Certified correlations of the spin-(2, 1) Heisenberg bond-alternating chain with biquadratic exchange

Each cell n ∈ ℤ has spins aₙ and bₙ of lengths 2 and 1 (ħ = 1), and

H = Σₙ [aₙ·bₙ + 2 bₙ·aₙ₊₁ − 0.5 (aₙ·bₙ)² − (bₙ·aₙ₊₁)²].

Bound the mean of O = (bₙ·aₙ₊₁)², averaged over n, in every ground state, and then other correlations.

Bounds are rounded outwards (lower ones down, upper ones up). Widths come from the printed bounds.

The spectrum of O runs from 1 to 9. A matrix-product state of bond dimension χ = 48 has energy at most U = −18.8131 per cell. A ground state of H is a trial state for H + tΣₙO, so if that operator's energy is at least L(t), then t⟨O⟩ ≥ L(t) − U.

For t = 1, that operator is the sum of the translates of

K = a₁·b₁ + 2 b₁·a₂ − 0.5 (a₁·b₁)².

For total spin 3, with a₁ + b₁ of length 1, 2 or 3, the matrix is [[−19/2, 6√10/5, 0], [6√10/5, −3/2, 4√15/5], [0, 4√15/5, −2]]. The lowest sectors of K begin at −6.936 for total spin 1, −8.946 for 2 and −11.170 for 3. The lowest is a root of 4λ³ + 52λ² + 49λ − 366. So ⟨O⟩ ≥ (−11.170 + 18.8131)/1 ≥ 7.643.

For t = −2, take

K = a₂·b₂ − 0.98 b₁·a₂ + 2.98 b₂·a₃ − 0.5 (a₂·b₂)² − 1.04 (b₁·a₂)² − 1.96 (b₂·a₃)².

The lowest sectors of K begin at −36.4662 for total spin 2, −34.535 for 3 and −36.461 for 4. So ⟨O⟩ ≤ (−36.467 + 18.8131)/(−2) ≤ 8.827.

Averaged over translations, any state's density matrix on the consecutive sites a₁, b₁, a₂, b₂, a₃, b₃ (written a₁…b₃) has equal marginals on its first and last four spins. Minimizing the energy over all such matrices, at round values of t picked with hindsight from the optimization below, gives:

t | L(t) | ⟨O⟩
−1 | −27.498 | ≤ 8.685
−0.5 | −23.133 | ≤ 8.640
−0.2 | −20.5478 | ≤ 8.674
0.1 | −18.0063 | ≥ 8.068
0.2 | −17.1724 | ≥ 8.203
0.5 | −14.729 | ≥ 8.168

With t optimized for each side, and shown rounded, the interval closes as follows. Each row rests on separate certificates, which are not printed. Widths are fractions of the operator's spectral range.

best cluster tried of each length, by L(0) | L(0) | best t (lower, upper) | ⟨O⟩ | width | time
a₁b₁a₂ | −19.159 | 0.74, −2.9 | 7.725 to 8.933 | 15% | 0.8 s
b₁…a₃ | −19.057 | 0.6542, −1.59 | 7.753 to 8.823 | 13% | 0.2 s
a₁…a₃ | −18.876 | 0.3579, −0.56 | 8.097 to 8.673 | 7.2% | 0.5 s
a₁…b₃ | −18.848 | 0.284, −0.40 | 8.220 to 8.635 | 5.2% | 2 s

Without any U, a₁…b₃ allows 1 to 9; with U = −14.99999 (χ = 1), 4.707 to 9; with U = −17.895 (χ = 2), 6.920 to 9; with U = −18.783 (χ = 4), 8.129 to 8.696.

The same method bounds other means. The last two columns, from the density matrix that gives L(0) and from the trial state, are uncertified.

operator | spectral range | proved on a₁…b₃ | width | at L(0) | trial state
aₙ·bₙ | 5 | −1.950 to −1.577 | 7.5% | −1.770 | −1.727
bₙ·aₙ₊₁ | 5 | −2.884 to −2.736 | 3.0% | −2.818 | −2.825
(aₙ·bₙ)² | 8 | 5.636 to 6.347 | 8.9% | 5.993 | 5.931
(bₙ·aₙ₊₁)² | 8 | 8.220 to 8.635 | 5.2% | 8.445 | 8.471
aₙ·aₙ₊₁ | 10 | 3.125 to 3.516 | 3.9% | 3.336 | 3.254
bₙ·bₙ₊₁ | 3 | 0.609 to 0.777 | 5.6% | 0.699 | 0.663
aₙ·bₙ₊₁ | 5 | −1.616 to −1.135 | 9.6% | −1.447 | −1.226
bₙ·aₙ₊₂ | 5 | −1.616 to −1.262 | 7.1% | −1.447 | −1.362
aₙ·aₙ₊₂ | 10 | 2.766 to 3.530 | 7.6% | 3.336 | 2.900

These averages over n have consequences. The spins bₙ and aₙ₊₁ are entangled for at least some n, as −2.736 < −2, the limit for separable states.